A particle in a wavy disc with the harmonics 2 and 3

A hard wall follows (1.5ρ cos t, ρ sin t), with ρ = 1 − 0.1 cos 2t + 0.1 cos 3t. Bound the lowest eigenvalue λ of the continuum −∇² inside.

Bounds, including those on the sums u and v, are rounded outwards (lower ones down, upper ones up). Percentages come from the printed bounds.

The area is 1.515π, so Faber–Krahn gives λ ≥ 3.817. In polar coordinates, these two sums solve −∇²ψ = k²ψ exactly, for k = 1.97 and 2.04:

u = J₀(1.97r) − 0.11 J₁(1.97r) cos θ + 0.33 J₂(1.97r) cos 2θ + 0.51 J₃(1.97r) cos 3θ + 0.07 J₄(1.97r) cos 4θ + 1.1 J₅(1.97r) cos 5θ
v = J₀(2.04r) − 0.07 J₁(2.04r) cos θ + 0.23 J₂(2.04r) cos 2θ + 0.49 J₃(2.04r) cos 3θ − 0.09 J₄(2.04r) cos 4θ + 0.77 J₅(2.04r) cos 5θ

Along the part of the wall that symmetry doesn't repeat, with each term rounded to three decimals and left out if that gives zero:

t | r, θ | u on the wall | v on the wall
0° | 1.500, 0.0° | −0.244 − 0.039 + 0.160 + 0.154 + 0.009 + 0.044 = 0.084 | −0.280 − 0.022 + 0.112 + 0.157 − 0.013 + 0.036 = −0.010
15° | 1.448, 10.1° | −0.206 − 0.042 + 0.149 + 0.124 + 0.006 + 0.024 = 0.055 | −0.244 − 0.025 + 0.105 + 0.127 − 0.009 + 0.020 = −0.026
30° | 1.322, 21.1° | −0.099 − 0.048 + 0.113 + 0.054 + 0.001 − 0.007 = 0.014 | −0.141 − 0.029 + 0.080 + 0.056 − 0.001 − 0.006 = −0.041
45° | 1.185, 33.7° | 0.037 − 0.049 + 0.053 − 0.018 − 0.003 − 0.015 = 0.005 | −0.006 − 0.030 + 0.038 − 0.019 + 0.004 − 0.013 = −0.026
60° | 1.088, 49.1° | 0.142 − 0.041 − 0.018 − 0.066 − 0.003 − 0.004 = 0.010 | 0.099 − 0.025 − 0.013 − 0.068 + 0.004 − 0.004 = −0.007
75° | 1.058, 68.1° | 0.176 − 0.023 − 0.088 − 0.066 + 0.009 = 0.008 | 0.134 − 0.015 − 0.064 − 0.069 + 0.007 = −0.007
90° | 1.100, 90.0° | 0.129 − 0.128 + 0.003 = 0.004 | 0.086 − 0.093 − 0.005 = −0.012
105° | 1.205, 111.9° | 0.016 + 0.022 − 0.102 + 0.090 − 0.016 = 0.010 | −0.027 + 0.013 − 0.073 + 0.093 − 0.013 = −0.007
120° | 1.317, 130.9° | −0.095 + 0.034 − 0.022 + 0.101 − 0.006 + 0.010 = 0.022 | −0.137 + 0.020 − 0.015 + 0.104 + 0.008 + 0.009 = −0.011
135° | 1.365, 146.3° | −0.138 + 0.041 + 0.059 + 0.025 − 0.005 + 0.029 = 0.011 | −0.179 + 0.024 + 0.042 + 0.025 + 0.007 + 0.024 = −0.057
150° | 1.322, 158.9° | −0.099 + 0.048 + 0.113 − 0.054 + 0.001 + 0.007 = 0.016 | −0.141 + 0.029 + 0.080 − 0.056 − 0.001 + 0.006 = −0.083
165° | 1.240, 169.9° | −0.020 + 0.055 + 0.136 − 0.091 + 0.004 − 0.012 = 0.072 | −0.063 + 0.034 + 0.097 − 0.094 − 0.005 − 0.010 = −0.041
180° | 1.200, 180.0° | 0.021 + 0.058 + 0.140 − 0.098 + 0.004 − 0.017 = 0.108 | −0.022 + 0.036 + 0.101 − 0.101 − 0.006 − 0.014 = −0.006

A fine grid with a bound on the second derivative proves u ≥ 0.0037 and v ≤ −0.0050 on the whole wall. As v(0) = 1, a nodal domain of v lies inside, so λ ≤ 2.04² = 4.1616. If u were negative somewhere inside, that nodal domain would have the level 1.97², and so by Faber–Krahn an area of at least 1.490π. For r ≤ 0.2, |Jₘ(x)| ≤ (x/2)ᵐ/m! gives u ≥ J₀(0.394) − 0.029 > 0. The remaining area 1.475π is too small. So u is positive, and by Barta λ ≥ 1.97² = 3.8809. Linear programs for the coefficients, which must leave a margin for the gaps in the grid, give:

highest order | lower | upper | gap/upper | time
0 | 2.57 | 5.18 | 50% | 0.3 s
1 | 2.83 | 4.85 | 42% | 0.3 s
2 | 3.34 | 4.74 | 30% | 0.4 s
4 | 3.85 | 4.17 | 7.7% | 0.6 s
7 | 3.95 | 4.07 | 2.9% | 0.8 s
11 | 3.998 | 4.032 | 0.84% | 1.3 s
17 | 4.009 | 4.021 | 0.30% | 1.7 s

The best lower bound, 4.009, beats Faber–Krahn by 5.0%.